A two-dimensional donor with Rashba coupling, in a Zeeman field

In effective atomic units, H = ½p² + ½(σ_xp_y − σ_yp_x) − ½σ_z − 1/r, with Pauli matrices σ. Enclose E, the lowest level with J_z = L_z + σ_z/2 = −1/2, in the 2D continuum.

Bounds, including intermediate ones, are rounded outwards (lower ones down, upper ones up), and each ε up to which W ≥ 0 is proved is rounded down. Gaps and percentages come from the printed numbers.

Without the attraction, H₀ has the lowest band ½p² − √((½p_y)² + (½p_x)² + 0.5²). At its minimum the spin lies along the field, and the energy is E₀ = −0.5.

Absorbing the coupling into a matrix gauge field costs at most (0.25 + 0.25)/2, so the diamagnetic inequality gives E ≥ −2 − 0.25 − 0.5 = −2.75. Giving 0.405p² to the attraction puts its lowest level in this sector, n = 1/2, at −2/0.81. Then the band of H₀ − 0.405p² starts at −0.5²/0.38 − 0.19·0.5²/0.5 ≥ −0.753. Together, E ≥ −3.223. From above, the trial function e^(−λr) with n, m, spin = 1/2, 0, ↓ has ⟨H⟩ = 0.5λ² − 2λ + 0.5, and λ = 2 gives E ≤ −1.5.

To prove E ≥ ε, show that H − ε has no negative eigenvalue. For a share t of the kinetic energy, write H − ε = [t(p² + λ²)/2 − 1/r] + W. The bracket is diagonal in the Sturmians, which are Coulomb functions with the common exponent λ and ⟨1/r⟩ = 1. Its entries are tλn − 1, with n = radial nodes + |m| + ½, so only the first few are negative. If W ≥ 0, then W ≥ WP(PWP)⁻¹PW for any projector P (Aronszajn), and with P on a few Sturmians that leaves a finite matrix. For one function φ, with w = ⟨s, Wφ⟩ on each Sturmian s, the determinant changes sign, so that one negative eigenvalue is lifted, if ⟨φ, Wφ⟩ + Σw²/(tλn − 1) < 0. Sturmians left out of a table have w = 0.

Take t = 0.767, λ = 1.8 and ε = −1.903. Then the band of H₀ − 0.3835p² starts at −0.5²/0.466 − 0.233·0.5²/0.5 ≥ −0.65299. That is at least ε + tλ²/2 = −0.66046, so W ≥ 0. For the single Sturmian φ with n, m, spin = 1/2, 0, ↓,
  Wφ = [0.2097/r + 0.283 + ½(σ_xp_y − σ_yp_x) − ½σ_z]φ.
The table has each operator's element between s and φ at λ = 1. By scaling, w is their sum with the weights 0.283/1.8 ≈ 0.15722, 0.5 and −0.5/1.8 ≈ −0.27778, plus 0.2097 for s = φ.
s (n, m, spin) | overlap | σ_xp_y − σ_yp_x | σ_z | w | tλn − 1 | w²/(tλn − 1)
1/2, 0, ↓ | 1/2 | 0 | −1/2 | 0.4272 | −0.3097 | −0.5893
3/2, 0, ↓ | −1/2 | 0 | 1/2 | −0.2175 | 1.0709 | 0.04417
3/2, −1, ↑ | 0 | −√2/2 | 0 | −0.3536 | 1.0709 | 0.1168
The last column and ⟨φ, Wφ⟩ = 0.4272 add up to −0.0011 < 0. That lifts the bracket's only negative entry, so E ≥ −1.903.

A mixture φ = Σ c·s does better, at t = 0.75, λ = 1.8 and ε = −1.86. Then the band of H₀ − 0.375p² starts at −0.5²/0.5 − 0.25·0.5²/0.5 = −0.625. That covers ε + tλ²/2 = −0.645. With ⟨X⟩ for ⟨s, Xφ⟩ at λ = 1.8,
  w = ⟨s, Wφ⟩ = 0.45·n·c + 0.24⟨1⟩ + 0.5⟨σ_xp_y − σ_yp_x⟩ − 0.5⟨σ_z⟩.
s (n, m, spin) | c | ⟨1⟩ | ⟨σ_xp_y − σ_yp_x⟩ | ⟨σ_z⟩ | w | tλn − 1 | w²/(tλn − 1)
1/2, 0, ↓ | 10 | 2.500 | −1.414 | −2.500 | 3.393 | −0.325 | −35.42
3/2, 0, ↓ | 1 | −1.9444 | 0 | 1.9444 | −0.7639 | 1.025 | 0.5693
3/2, −1, ↑ | 2 | 1.667 | −7.071 | 1.667 | −2.619 | 1.025 | 6.692
5/2, 0, ↓ | 0 | −0.5556 | 1.414 | 0.5556 | 0.2959 | 2.375 | 0.037
5/2, −1, ↑ | 0 | −0.96225 | −1.2247 | −0.96225 | −0.3622 | 2.375 | 0.055
Here Σ cw = 27.93 and the last column sums to −28.07. Their total is negative, so E ≥ −1.86.

Now P takes all Sturmians with n ≤ N. The upper bound is Rayleigh–Ritz's in the same shells, with its own λ, and both are checked in interval arithmetic.
N | functions | λ | t | lower | upper | gap/binding | seconds, given λ
1/2 | 1 | 1.9 | 0.72 | −1.899 | −1.50 | 0.30 | 0.009
3/2 | 3 | 1.7 | 0.79 | −1.85273 | −1.8492 | 0.0026 | 0.009
5/2 | 5 | 1.9 | 0.707 | −1.851890 | −1.851809 | 6.0e-5 | 0.01
9/2 | 9 | 1.9 | 0.7 | −1.851879317 | −1.851879282 | 2.6e-8 | 0.009
The binding energy obeys 1.351879282 ≤ E₀ − E ≤ 1.351879317, and relative gaps use its lower end. The earlier lower bounds fall short of the best upper one by 66% (diamagnetic inequality), 101% (shared kinetic energy), 3.8% (one-function projection) and 0.60% (mixture).

Perturbation theory from −2 adds 0.5 at first order, and −0.25 (|m| = 1) at second order. Its total, −1.750, is above the best upper bound by 7.5% of the binding energy.

At N = 5/2 and λ = 1.9, a small t leaves more Sturmians with tλn < 1, and a large t makes W ≥ 0 fail sooner:
t | 1/(tλ) | W ≥ 0 is proved up to ε = | lower
0.07 | 7.52 | −0.627 | none found
0.2 | 2.63 | −0.861 | −1.8535
0.4 | 1.32 | −1.222 | −1.85208
0.707 | 0.744 | −1.850 | −1.851890
0.85 | 0.619 | −2.443 | −2.443

The best Ritz function's moments (uncertified), with the first trial's in brackets, are ⟨1/r⟩ ≈ 3.76 (4.00), ⟨r⟩ ≈ 0.555 (0.500), ⟨σ_xp_y − σ_yp_x⟩ ≈ −1.23 (0) and ⟨σ_z⟩ ≈ −0.669 (−1.00). The weights of abs(m) = 0 and 1 are 0.8345 and 0.1655.

Varying the Zeeman field:
Zeeman field | E₀ | binding at least | at most
0 | −0.125 | 2.1149 | 2.1150
0.25 | −0.25 | 1.7849 | 1.7850
0.5 | −0.5 | 1.3518 | 1.3519
1 | −1 | 0.6419 | 0.6420
2 | −2 | 0.2816 | 0.2817

The sector's lowest level of H + gσ_z is concave in g, and its slope is the mean ⟨σ_z⟩. So the chords between lower bounds at ±g and E ≤ −1.851879282 enclose that mean.
g | lower at g | lower at −g | mean ≥ | ≤
0.1 | −1.921622955 | −1.788369822 | −0.698 | −0.635
0.01 | −1.858599345 | −1.845221243 | −0.6721 | −0.6658
0.002 | −1.853218417 | −1.850542694 | −0.6696 | −0.6682